How a potential on C4 polarizes the rest of 2-chloroaniline

2-Chloroaniline, C₆H₆ClN, is the planar ring C(NH₂)–C(Cl)–CH–CH–CH–CH, numbered 1 to 6 in that order, with N7 on C1 and Cl8 on C2. The ring atoms lie on a circle in the yz plane, with z pointing from its centre to C1 and numbers increasing from +z towards +y, and outside bonds are radial (120° angles within substituents). It has C1–C2 = 1.41, C2–C3 = 1.39, C3–C4 = 1.40, C4–C5 = 1.40, C5–C6 = 1.39, C6–C1 = 1.41, C1–N7 = 1.37, C2–Cl8 = 1.75, N–H = 1.01 and C–H = 1.09 Å. Ĥ is the Coulomb Hamiltonian of 10 π electrons (56 more are frozen) in 8 orbitals: π₁² π₂² π₃² π₄² π₅² of Hartree–Fock (RHF) in cc-pVDZ, and the 3 virtual π combinations closest to the STO-3G space. Its rounded integrals define a finite-basis problem, not the continuum one. Energies are in Eh, with totals counted from E(RHF) = −744.674 Eh. The Fock levels are π₁ −0.560 (23% on C1), π₂ −0.477 (61% on Cl8), π₃ −0.447 (29% on N7), π₄ −0.337 (26% on C6), π₅ −0.288 (27% on C4), π₆ 0.229 (28% on C5), π₇ 0.249 (36% on C1) and π₈ 0.460. Percentages are uncertified weights of orbitals on atoms and, below, of vectors in excitations i → a of the RHF determinant (only the largest are listed).

ψ is the lowest of 1176 ¹A′ states (in Cs), with energy E₀. Let O_b be the number of π electrons on atom b, in Löwdin-orthogonalized projections of the valence STO-3G functions. Adding −εO_a to Ĥ, where a is C4, changes ⟨O_b⟩ by εR_b to first order. Bound R_b, first when b is C6. Bounds are rounded outwards. Widths are taken from the printed bounds; other table entries, intermediate steps and diagnostics use unrounded values.

As an exception, the self-response's ratio to the uncoupled one comes from the printed numbers. Its range is rounded outwards.

R_b = 2⟨f|K⁻¹|g⟩, where K = Ĥ − E₀, and f and g are the parts of O_aψ and O_bψ orthogonal to ψ. An untimed diagonalization, then verified, supplies ψ and the gap in K ⪰ Δ for each symmetry in which f has a part:
symmetry | states | lowest state | Δ | f consists of | ‖f‖ | ‖g‖ | ⟨f, g⟩
¹A′ | 1175 | 49% π₅ → π₆ | 0.236 | 28% π₅ → π₇ and 26% π₃ → π₇ | 0.6064 | 0.6068 | 0.0067

For any x and y, with residuals r = f − Kx and s = g − Ky, J = ⟨f, y⟩ + ⟨x, s⟩ is off by ⟨r|K⁻¹|s⟩. As ‖2K⁻¹ − 1/Δ‖ ≤ 1/Δ, R_b lies in 2J + (⟨r, s⟩ ± ‖r‖‖s‖)/Δ (Barnsley–Robinson). With x = y = 0 this is (0.006685 ± 0.6064×0.6068)/0.236 ≈ [−1.54, 1.59]. Taking x = f/ω, with f's mean excitation energy ω = 0.508, and y likewise, gives 0.0610 + (0.01001 ± 0.1433×0.1545)/0.236 ≈ [0.00, 0.20]. Later rows make J stationary in larger spaces: the span of O_cψ over all atoms c, or excitations of the determinant. Widths are relative to the uncertified R_b = 0.107.
x and y | dimension | ms | 2J | centre shift | ± | R_b | relative width | R_a
x = y = 0 | 0 | 11 | 0 | 0.028 | 1.559 | [−1.54, 1.59] | 2930% | [0.00, 3.12]
x ∝ f, y ∝ g | 1 | 13 | 0.061 | 0.042 | 0.094 | [0.00, 0.20] | 187% | [1.44, 1.63]
span of all O_cψ | 7 | 12 | 0.062 | 0.049 | 0.081 | [0.03, 0.20] | 159% | [1.46, 1.62]
singles | 15 | 20 | 0.127 | −0.055 | 0.558 | [−0.49, 0.64] | 1060% | [1.30, 2.40]
up to doubles | 135 | 20 | 0.11 | −0.003 | 0.387 | [−0.29, 0.50] | 738% | [1.38, 2.15]
up to triples | 465 | 22 | 0.1071 | −0.003 | 0.025 | [0.079, 0.130] | 48% | [1.521, 1.568]
up to quadruples | 900 | 47 | 0.1067 | −0.0003 | 0.0086 | [0.097, 0.115] | 17% | [1.525, 1.542]
up to quintuples | 1125 | 72 | 0.106609 | 0.000036 | 0.00008 | [0.10656, 0.10673] | 0.16% | [1.52745, 1.52757]

2J is no bound off the diagonal: it is too high in the row 'singles' and too low in 'x ∝ f, y ∝ g'. The 7 vectors made from the correlated ψ give an interval 4.6 times narrower than the 135 excitations of the determinant.

For all atoms, beside the uncertified sum over uncoupled RHF orbitals:
b | bonds from C4 | ⟨f, g⟩ | uncoupled | x ∝ f, y ∝ g | span of all O_cψ | up to quintuples | first of all the trial spaces to fix the sign
C4 | 0 | 0.3678 | 1.469 | [1.44, 1.63] | [1.46, 1.62] | [1.52745, 1.52757] | x ∝ f, y ∝ g
C3 | 1 | −0.1744 | −0.595 | [−0.79, −0.61] | [−0.78, −0.63] | [−0.695966, −0.695890] | x ∝ f, y ∝ g
C5 | 1 | −0.1692 | −0.562 | [−0.77, −0.59] | [−0.76, −0.61] | [−0.673755, −0.673681] | x ∝ f, y ∝ g
C2 | 2 | 0.0061 | 0.008 | [−0.01, 0.20] | [0.02, 0.19] | [0.09907, 0.09929] | span of all O_cψ
C6 | 2 | 0.0067 | 0.015 | [0.00, 0.20] | [0.03, 0.20] | [0.10656, 0.10673] | span of all O_cψ
C1 | 3 | −0.0259 | −0.258 | [−0.34, −0.15] | [−0.34, −0.18] | [−0.25218, −0.25189] | x ∝ f, y ∝ g
Cl8 | 3 | −0.0001 | 0.001 | [−0.020, 0.023] | [−0.015, 0.020] | [0.002522, 0.002606] | up to quintuples
N7 | 4 | −0.0109 | −0.080 | [−0.17, −0.04] | [−0.155, −0.076] | [−0.11439, −0.11405] | x ∝ f, y ∝ g

Alternation of the sign with the number of bonds provably fails at Cl8 and N7. By the best bounds on R_a, the self-response is 1.03 to 1.04 times the uncoupled one.